Zero-point isotope shift between ¹³⁸Ba¹²C and ¹³⁸Ba¹³C

The ³Σ⁻ state of ¹³⁸Ba¹²C, not rotating and with electron spin ignored, is modelled in cm⁻¹ on the whole line by

H = −1.84772 d²/dx² + V, V = 21440y² + 700y³ − 2000y⁴ − 1100y⁵, y = 1 − e⁻ˣ < 1.

Here x = 1.1(r − 2.536) for a bond length r in Å, and the reduced mass 11.0394 u gives the kinetic coefficient K = 1.84772. V was fitted to B3LYP/def2-TZVPP energies from 2.23 to 3.01 Å (rms error 4 cm⁻¹ about its unrounded minimum) and made to keep a single well outside that range; the rounded numbers define H.

For ¹³⁸Ba¹³C (reduced mass 11.8829 u) V is the same and K = 1.71656. With E(K) the lowest eigenvalue, bound Δ = E(1.84772) − E(1.71656), and the rms spread of r in ¹³⁸Ba¹²C. All claims are about this model, not about experiment.

Bounds, including derived ones and any figure marked "at least", are rounded outwards (lower ones down, upper ones up). Percentages of Δ come from the printed bounds, and ⟨V⟩ is the printed upper bound less the kinetic energy.

Sturm's theorem gives V ≥ 19040y², a Morse curve, so at each K used below

E(K) ≥ √(19040K) − K/4.

This is 187.1 for ¹³⁸Ba¹²C and 180.3 for ¹³⁸Ba¹³C. The state exp(−px − be⁻ˣ) has kinetic energy Kp/2. For ¹³⁸Ba¹²C, p = 107.12 and b = 107.6 give 98.96388 and ⟨V⟩ ≈ 99.49523, so E ≤ 198.45911, with energy variance 0.3856. For ¹³⁸Ba¹³C, p = 111.12 and b = 111.6 give 95.37207 and ⟨V⟩ ≈ 95.93365, so E ≤ 191.30572, with energy variance 0.3318. From V ≥ 19000y², the next levels are at least 557.9 and 537.9. Temple's inequality subtracts 0.3856/359.44 and 0.3318/346.59, leaving the lower bounds 198.45802 and 191.30476.

Subtracting gives −5 ≤ Δ ≤ 19 with the Morse bound, which does not even fix the sign. But H is linear in K, so E(K) is concave, and the slope Δ/0.13116 lies between those of chords reaching a distance h further out on either side, to fictitious masses. Errors in E are then multiplied by 0.13116/h, while curvature costs more as h grows. With h = 0.9, the Morse formula gives E(2.74772) ≥ 228 and E(0.81656) ≥ 124.4, so

(228 − 198.45911)/0.9 ≤ Δ/0.13116 ≤ (191.30572 − 124.4)/0.9, or 4.3 ≤ Δ ≤ 9.8.

The table repeats this with three grades of bound on E, each also calculated at the fictitious masses. The last multiplies the trial state by a sextic in y (5 ms per mass), which gives [198.4587881, 198.4587882] and [191.3054315, 191.3054316] for the two real ones.

Δ from | Morse | Temple | Temple, 7 functions
subtraction | [−5, 19] | [7.1523, 7.1544] | [7.1533565, 7.1533567]
h = 0.9 | [4.3, 9.8] | [6.3, 8.7] | [6.3, 8.7]
h = 0.3 | [1, 13] | [6.75, 7.65] | [6.75, 7.64]
h = 0.07 | [−15, 28] | [6.95, 7.37] | [6.95, 7.37]
h = 0.02 | [−68, 79] | [6.99, 7.32] | [7.00, 7.31]
h = 0.003 | [−493, 490] | [6.97, 7.34] | [7.02, 7.30]

With the Morse bound, chords at h = 0.9 narrow the width from 336% of Δ to 77%. With Temple's, subtraction (0.029% of Δ) beats the best chords (4.6%, at h = 0.02). With 7 functions, subtraction (2.8×10⁻⁶% of Δ) beats the best chords (3.9%, at h = 0.003). The table's best ends give 7.1533565 ≤ Δ ≤ 7.1533567 cm⁻¹. The harmonic rule √21440·(√1.84772 − √1.71656) = 7.19427 is too high by at least 0.040; less the Morse term 0.13116/4 it is 7.16148, too high by at least 0.0081.

The slope dE/dK is ⟨−d²/dx²⟩. Chords to K = 1.84772 ± 0.002, with 11 functions, put it between 53.533 and 53.563, so Heisenberg's inequality gives Var x ≥ 1/(4·53.563). In the other direction, the sum rule Σₙ(Eₙ − E₀)|x₀ₙ|² = 1.84772 gives Var x ≤ 1.84772/(E₁ − E₀). From V ≥ 19000y², E₂ ≥ 925, and Lehmann's method with 10 functions proves E₁ − E₀ ≥ 394.029. Dividing by the scale 1.1 Å⁻¹, the rms spread of r in ¹³⁸Ba¹²C lies in [6.210, 6.226] pm. A grid solution has 6.218 pm, with 0.44% of the sum rule beyond n = 1 (both uncertified). The harmonic value 6.1936 pm is too low by at least 0.016 pm.

Gaps and ratios use the printed bounds unless stated. Intermediate decimals and uncertified values are each rounded from full precision.